Three Coulomb attractions of strengths 6, 1 and 6 between masses 1, 4 and 12

In the 3D continuum (ħ = 1), three particles with masses 1, 4 and 12 have
H = p₁²/2 + p₂²/8 + p₃²/24 − 6/r₁₂ − 1/r₁₃ − 6/r₂₃.
E is the bottom of the spectrum at zero total momentum.

Final and intermediate bounds are rounded outwards (lower ones down, upper ones up), with their coefficients rounded in the safe direction and the minima after the result to the nearest. Gaps come from the printed bounds.

1. Pairs. If the momentum k is conjugate to a separation r, then ak² − g/r is a hydrogen atom, so at least −g²/(4a). A sum of such terms is at least the sum of their minima. If each particle splits its kinetic energy equally among its pairs, they get a = 5/16, 13/48, 1/12, and E ≥ −(36/(5/16) + 1/(13/48) + 36/(1/12))/4 = −8952/65 ≥ −137.73.

2. Pairs at zero total momentum. Each of these momenta is conjugate to its pair's separation, and is squared using p₁ + p₂ + p₃ = 0:
k₁₂ = 0.94p₁ − 0.06p₂, k₁₂² = 0.94p₁² + 0.06p₂² − 0.0564p₃²
k₁₃ = p₁, k₁₃² = p₁²
k₂₃ = 0.58p₂ − 0.42p₃, k₂₃² = −0.2436p₁² + 0.58p₂² + 0.42p₃²
The kinetic energy is at least 0.489k₁₂² + 0.0802k₁₃² + 0.164k₂₃², term by term:
p₁²: 0.94·0.489 + 0.0802 − 0.2436·0.164 ≤ 1/2
p₂²: 0.06·0.489 + 0.58·0.164 ≤ 1/8
p₃²: −0.0564·0.489 + 0.42·0.164 ≤ 1/24
So E ≥ −(36/0.489 + 1/0.0802 + 36/0.164)/4 ≥ −76.41.

3. Local energy. The positive ψ = exp(−4.8r₁₂ − 12r₁₃/13 − 18r₂₃) cancels every 1/r, and by Barta's inequality E is at least the least value of
Hψ/ψ = −14.4 − 6/13 − 54 − (288/65)·cos θ₁ − 21.6·cos θ₂ − (18/13)·cos θ₃,
where θᵢ is the triangle's angle at i. With unit vectors eᵢ along the opposite sides, taken round the triangle, Σ wᵢ cos θᵢ = w₁w₂w₃(Σ 1/wᵢ² − |Σ eᵢ/wᵢ|²)/2. Here that vector's length is at least 13/18 − 5/108 − 65/288 ≥ 0, so the cosine terms are largest on a line with particle 3 in the middle, where they give 21.6 + 288/65 − 18/13 = 1602/65. So E ≥ −93.51.

4. A trial state. Any state's mean energy bounds E from above. Put r₁₂ = x + y, r₁₃ = x + z, r₂₃ = y + z, with volume r₁₂r₁₃r₂₃ dx dy dz. For the weight exp(−αx − βy − γz), let Π = αβγ. In units of 1/Π³, the overlap (the integral of 1) is 2(α + β + γ)(αβ + αγ + βγ) − 4Π, and the integral of 1/r₁₂ is 2α²β² + (α + β + γ)Π. By parts, ψ = e^(−F) has ⟨p²⟩ = ⟨∇²F⟩/2. Take ψ = exp(−r₁₂/2 − r₁₃/2 − 3r₂₃).
ψ² has (α, β, γ) = (2, 7, 7), Π = 98 and overlap 2·16·77 − 4·98 = 2072. 1/r₁₂ gives 2·14² + 1568 = 1960, 1/r₁₃ gives 2·14² + 1568 = 1960 and 1/r₂₃ gives 2·49² + 1568 = 6370.
Then p₁² gives (1/2)·1960 + (1/2)·1960 = 1960, p₂² gives (1/2)·1960 + 3·6370 = 20090 and p₃² gives (1/2)·1960 + 3·6370 = 20090. The kinetic energy is (1/2)·1960 + (1/8)·20090 + (1/24)·20090 = 12985/3 and the net attraction is 6·1960 + 1960 + 6·6370 = 51940.
Multiplying the exponents by λ gives ⟨H⟩ ≤ 2.0890λ² − 25.067λ. At λ ≈ 6.000, E ≤ −25.067²/(4·2.0890) ≤ −75.19.

Result: −76.41 ≤ E ≤ −75.19. Relative to the trial state's total binding, 75.19, the gaps are 83.2% (equal shares), 1.6% (tuned shares) and 24.4% (local energy). A large basis gives −75.42 (uncertified), 0.99 above the lower bound and 0.23 below the upper.

In the trial state at λ = 6.000, ⟨p₁²⟩ ≈ 34.054, ⟨p₂²⟩ ≈ 349.05 and ⟨p₃²⟩ ≈ 349.05. The pair terms of step 2 then average:
12: 0.489·33.267 − 6·5.6757 ≈ −17.79, against the minimum −18.40
13: 0.0802·34.054 − 5.6757 ≈ −2.94, against the minimum −3.12
23: 0.164·340.75 − 6·18.446 ≈ −54.79, against the minimum −54.88

Second case. Three particles with masses 1, 4 and 12 have
H = p₁²/2 + p₂²/8 + p₃²/24 − 6/r₁₂ − 2/r₁₃ − 3/r₂₃.

1. Pairs. If each particle splits its kinetic energy equally among its pairs, they get a = 5/16, 13/48, 1/12, and E ≥ −(36/(5/16) + 4/(13/48) + 9/(1/12))/4 = −3867/65 ≥ −59.50.

2. Pairs at zero total momentum.
k₁₂ = 5p₁/6 − p₂/6, k₁₂² = 5p₁²/6 + p₂²/6 − 5p₃²/36
k₁₃ = 0.8p₁ − p₃/5, k₁₃² = 0.8p₁² − 0.16p₂² + p₃²/5
k₂₃ = p₂/2 − p₃/2, k₂₃² = −p₁²/4 + p₂²/2 + p₃²/2
The kinetic energy is at least 21k₁₂²/44 + 25k₁₃²/144 + 29k₂₃²/198, term by term:
p₁²: (5/6)(21/44) + 0.8·(25/144) − (1/4)(29/198) = 1/2
p₂²: (1/6)(21/44) − 0.16·(25/144) + (1/2)(29/198) = 1/8
p₃²: −(5/36)(21/44) + 0.2·(25/144) + (1/2)(29/198) = 1/24
So E ≥ −(36/(21/44) + 4/(25/144) + 9/(29/198))/4 ≥ −39.98.

3. Local energy. The positive ψ = exp(−4.8r₁₂ − 24r₁₃/13 − 9r₂₃) cancels every 1/r, and by Barta's inequality E is at least the least value of
Hψ/ψ = −14.4 − 24/13 − 27/2 − (576/65)·cos θ₁ − 10.8·cos θ₂ − (18/13)·cos θ₃,
where θᵢ is the triangle's angle at i. With unit vectors eᵢ along the opposite sides, taken round the triangle, Σ wᵢ cos θᵢ = w₁w₂w₃(Σ 1/wᵢ² − |Σ eᵢ/wᵢ|²)/2. Here that vector's length is at least 13/18 − 5/54 − 65/576 ≥ 0, so the cosine terms are largest on a line with particle 3 in the middle, where they give 10.8 + 576/65 − 18/13 = 1188/65. So E ≥ −48.03.

4. A trial state. Take ψ = exp(−3r₁₂/2 − r₁₃ − 7r₂₃/2).
ψ² has (α, β, γ) = (5, 10, 9), Π = 450 and overlap 2·24·185 − 4·450 = 7080. 1/r₁₂ gives 2·50² + 10800 = 15800, 1/r₁₃ gives 2·45² + 10800 = 14850 and 1/r₂₃ gives 2·90² + 10800 = 27000.
Then p₁² gives (3/2)·15800 + 14850 = 38550, p₂² gives (3/2)·15800 + (7/2)·27000 = 118200 and p₃² gives 14850 + (7/2)·27000 = 109350. The kinetic energy is (1/2)·38550 + (1/8)·118200 + (1/24)·109350 = 154425/4 and the net attraction is 6·15800 + 2·14850 + 3·27000 = 205500.
Multiplying the exponents by λ gives ⟨H⟩ ≤ 5.4529λ² − 29.025λ. At λ ≈ 2.661, E ≤ −29.025²/(4·5.4529) ≤ −38.62.

Result: −39.98 ≤ E ≤ −38.62. Relative to the trial state's total binding, 38.62, the gaps are 54.1% (equal shares), 3.5% (tuned shares) and 24.4% (local energy). A large basis gives −38.76 (uncertified).

In the trial state at λ = 2.661, ⟨p₁²⟩ ≈ 38.555, ⟨p₂²⟩ ≈ 118.22 and ⟨p₃²⟩ ≈ 109.36. The pair terms of step 2 then average:
12: (21/44)·36.644 − 6·5.9384 ≈ −18.14, against the minimum −18.86
13: (25/144)·33.801 − 2·5.5813 ≈ −5.29, against the minimum −5.76
23: (29/198)·104.15 − 3·10.148 ≈ −15.19, against the minimum −15.36

Third case. Three particles with masses 1, 4 and 12 have
H = p₁²/2 + p₂²/8 + p₃²/24 − 6/r₁₂ − 3/r₁₃ − 1/r₂₃.

1. Pairs. If each particle splits its kinetic energy equally among its pairs, they get a = 5/16, 13/48, 1/12, and E ≥ −(36/(5/16) + 9/(13/48) + 1/(1/12))/4 = −2607/65 ≥ −40.11.

2. Pairs at zero total momentum.
k₁₂ = 0.69p₁ − 0.31p₂, k₁₂² = 0.69p₁² + 0.31p₂² − 0.2139p₃²
k₁₃ = 0.6p₁ − 0.4p₃, k₁₃² = 0.6p₁² − 0.24p₂² + 0.4p₃²
k₂₃ = p₂/2 − p₃/2, k₂₃² = −p₁²/4 + p₂²/2 + p₃²/2
The kinetic energy is at least 0.504k₁₂² + 0.283k₁₃² + 0.0725k₂₃², term by term:
p₁²: 0.69·0.504 + 0.6·0.283 − (1/4)·0.0725 ≤ 1/2
p₂²: 0.31·0.504 − 0.24·0.283 + (1/2)·0.0725 ≤ 1/8
p₃²: −0.2139·0.504 + 0.4·0.283 + (1/2)·0.0725 ≤ 1/24
So E ≥ −(36/0.504 + 9/0.283 + 1/0.0725)/4 ≥ −29.26.

3. Local energy. The positive ψ = exp(−4.8r₁₂ − 36r₁₃/13 − 3r₂₃) cancels every 1/r, and by Barta's inequality E is at least the least value of
Hψ/ψ = −14.4 − 54/13 − 3/2 − (864/65)·cos θ₁ − 3.6·cos θ₂ − (9/13)·cos θ₃,
where θᵢ is the triangle's angle at i. With unit vectors eᵢ along the opposite sides, taken round the triangle, Σ wᵢ cos θᵢ = w₁w₂w₃(Σ 1/wᵢ² − |Σ eᵢ/wᵢ|²)/2. Here that vector's length is at least 13/9 − 65/864 − 5/18 ≥ 0, so the cosine terms are largest on a line with particle 3 in the middle, where they give 864/65 + 3.6 − 9/13 = 16.2. So E ≥ −36.26.

4. A trial state. Take ψ = exp(−5r₁₂/2 − 3r₁₃/2 − 3r₂₃).
ψ² has (α, β, γ) = (8, 11, 9), Π = 792 and overlap 2·28·259 − 4·792 = 11336. 1/r₁₂ gives 2·88² + 22176 = 37664, 1/r₁₃ gives 2·72² + 22176 = 32544 and 1/r₂₃ gives 2·99² + 22176 = 41778.
Then p₁² gives (5/2)·37664 + (3/2)·32544 = 142976, p₂² gives (5/2)·37664 + 3·41778 = 219494 and p₃² gives (3/2)·32544 + 3·41778 = 174150. The kinetic energy is (1/2)·142976 + (1/8)·219494 + (1/24)·174150 = 106181 and the net attraction is 6·37664 + 3·32544 + 41778 = 365394.
Multiplying the exponents by λ gives ⟨H⟩ ≤ 9.3668λ² − 32.233λ. At λ ≈ 1.721, E ≤ −32.233²/(4·9.3668) ≤ −27.73.

Result: −29.26 ≤ E ≤ −27.73. Relative to the trial state's total binding, 27.73, the gaps are 44.6% (equal shares), 5.5% (tuned shares) and 30.8% (local energy). A large basis gives −27.95 (uncertified).

Since ⟨k²⟩ ≥ ⟨1/r⟩², step 2 also shows that the true ground state has Σ a(⟨1/r⟩ − g/(2a))² ≤ 29.26 − 27.73 = 1.53. Hence
⟨1/r₁₂⟩ lies within √(1.53/0.504) of 6/(2·0.504), so between 4.21 and 7.70; the trial state has 5.72.
⟨1/r₁₃⟩ lies within √(1.53/0.283) of 3/(2·0.283), so between 2.97 and 7.63; the trial state has 4.94.
⟨1/r₂₃⟩ lies within √(1.53/0.0725) of 1/(2·0.0725), so between 2.30 and 11.50; the trial state has 6.34.